The vorticity at which a superconducting disc nucleates in a non-uniform field

The linearized Ginzburg–Landau operator H = (−i∇ − A)² acts on the continuum disc r < 1, with ∂ψ/∂r = 0 at r = 1. The field is B = −2 + 12r², plus a line of 0.25 flux quanta at the centre, where ψ vanishes, so A_φ = 0.25/r − r + 3r³. Which angular factor e^(imφ) has the lowest level E, and what is E?

Bounds are rounded outwards (lower ones down, upper ones up). Gaps come from the printed numbers.

The enclosed flux is Φ = 0.25 − r² + 3r⁴ quanta, and sector m has the potential (m − Φ)²/r². Since 1/6 ≤ Φ ≤ 2.25, any m < 0 or m > 3 has a higher potential everywhere than the nearer of those two, and can't be lowest. Put x = r² and write the radial function as r^|m − 0.25| f(x). For f > 0 obeying the boundary conditions, a sector's lowest level lies within the range of Hf/f (Barta). When its numerator and denominator are expanded in x^j(1 − x)^(n − j), with n the larger degree, Hf/f is a weighted mean of the ratios of their coefficients. Numerical solutions suggest separating the sectors at 1.9.

m = 0: Hf = [−8x f″ − 10f′ − (1 − 5x + 12x² − 18x³)f]/2, with f′(1) = −(1/8)f(1).
  f = 11 − 4x + x² − x³ + x⁴, f′ = −4 + 2x − 3x² + 4x³,
  Hf/f = (29 + 23x − 75x² + 116x³ − 90x⁴ + 35x⁵ − 30x⁶ + 18x⁷)/(22 − 8x + 2x² − 2x³ + 2x⁴).
The ratios are 29/22 ≈ 1.32, 226/146 ≈ 1.55, 672/416 ≈ 1.62, 1101/658 ≈ 1.67, 1099/624 ≈ 1.76, 665/356 ≈ 1.87, 200/114 ≈ 1.75, 26/16 ≈ 1.63, all below 1.9.

m = 1: Hf = [−8x f″ − 14f′ + (3 − 7x − 12x² + 18x³)f]/2, with f′(1) = −(3/8)f(1).
  f = 21 − 2x − 3x² − 2x³ + 2x⁴, f′ = −2 − 6x − 6x² + 8x³,
  Hf/f = (91 − 21x − 67x² + 113x³ + 20x⁴ − 44x⁵ − 60x⁶ + 36x⁷)/(42 − 4x − 6x² − 4x³ + 4x⁴).
The ratios are 91/42 ≈ 2.17, 616/290 ≈ 2.12, 1718/852 ≈ 2.02, 2648/1376 ≈ 1.92, 2567/1318 ≈ 1.95, 1620/750 ≈ 2.16, 540/236 ≈ 2.29, 68/32 ≈ 2.13, all above 1.9.

m = 2: Hf = [−8x f″ − 22f′ + (7 − 19x − 12x² + 18x³)f]/2, with f′(1) = −(7/8)f(1).
  f = 15 − 7x, f′ = −7,
  Hf/f = (259 − 334x − 47x² + 354x³ − 126x⁴)/(30 − 14x).
The ratios are 259/30 ≈ 8.63, 702/106 ≈ 6.62, 505/138 ≈ 3.66, 294/78 ≈ 3.77, 106/16 ≈ 6.63, all above 1.9.

m = 3: Hf = [−8x f″ − 30f′ + (11 − 31x − 12x² + 18x³)f]/2, with f′(1) = −(11/8)f(1).
  f = 19 − 11x, f′ = −11,
  Hf/f = (539 − 710x + 113x² + 474x³ − 198x⁴)/(38 − 22x).
The ratios are 539/38 ≈ 14.18, 1446/130 ≈ 11.12, 1217/162 ≈ 7.51, 726/86 ≈ 8.44, 218/16 ≈ 13.63, all above 1.9.

So the ground state has m = 0. Polynomials fitted to flatten Hf/f about the numerical energies, checked exactly, for it and for m = 1, which lies about 0.446 higher:
degree | E ≥ | E ≤ | m = 1 level ≥ | ≤ | E's gap/splitting | seconds
3 | 1.40 | 1.86 | 1.86 | 2.33 | 1.0 | 0.01
4 | 1.631 | 1.662 | 2.061 | 2.124 | 0.070 | 0.02
6 | 1.6466 | 1.6484 | 2.0923 | 2.0945 | 0.0040 | 0.02
8 | 1.6474621 | 1.6474698 | 2.093349 | 2.093372 | 1.7e-5 | 0.03
11 | 1.647465935 | 1.647465966 | 2.093360993 | 2.093361016 | 7.0e-8 | 0.05

The candidate sectors' lowest levels are about 1.647 (m = 0), 2.093 (m = 1), 5.313 (m = 2) and 10.485 (m = 3).

The lowest sector as B is scaled, with the flux line fixed:
factor | m | lower | upper
0.3 | 0 | 0.7558 | 0.7559
0.55 | 0 | 0.9988 | 0.9989
0.85 | 0 | 1.4043 | 1.4044
1 | 0 | 1.6474 | 1.6475
1.1 | 0 | 1.8224 | 1.8225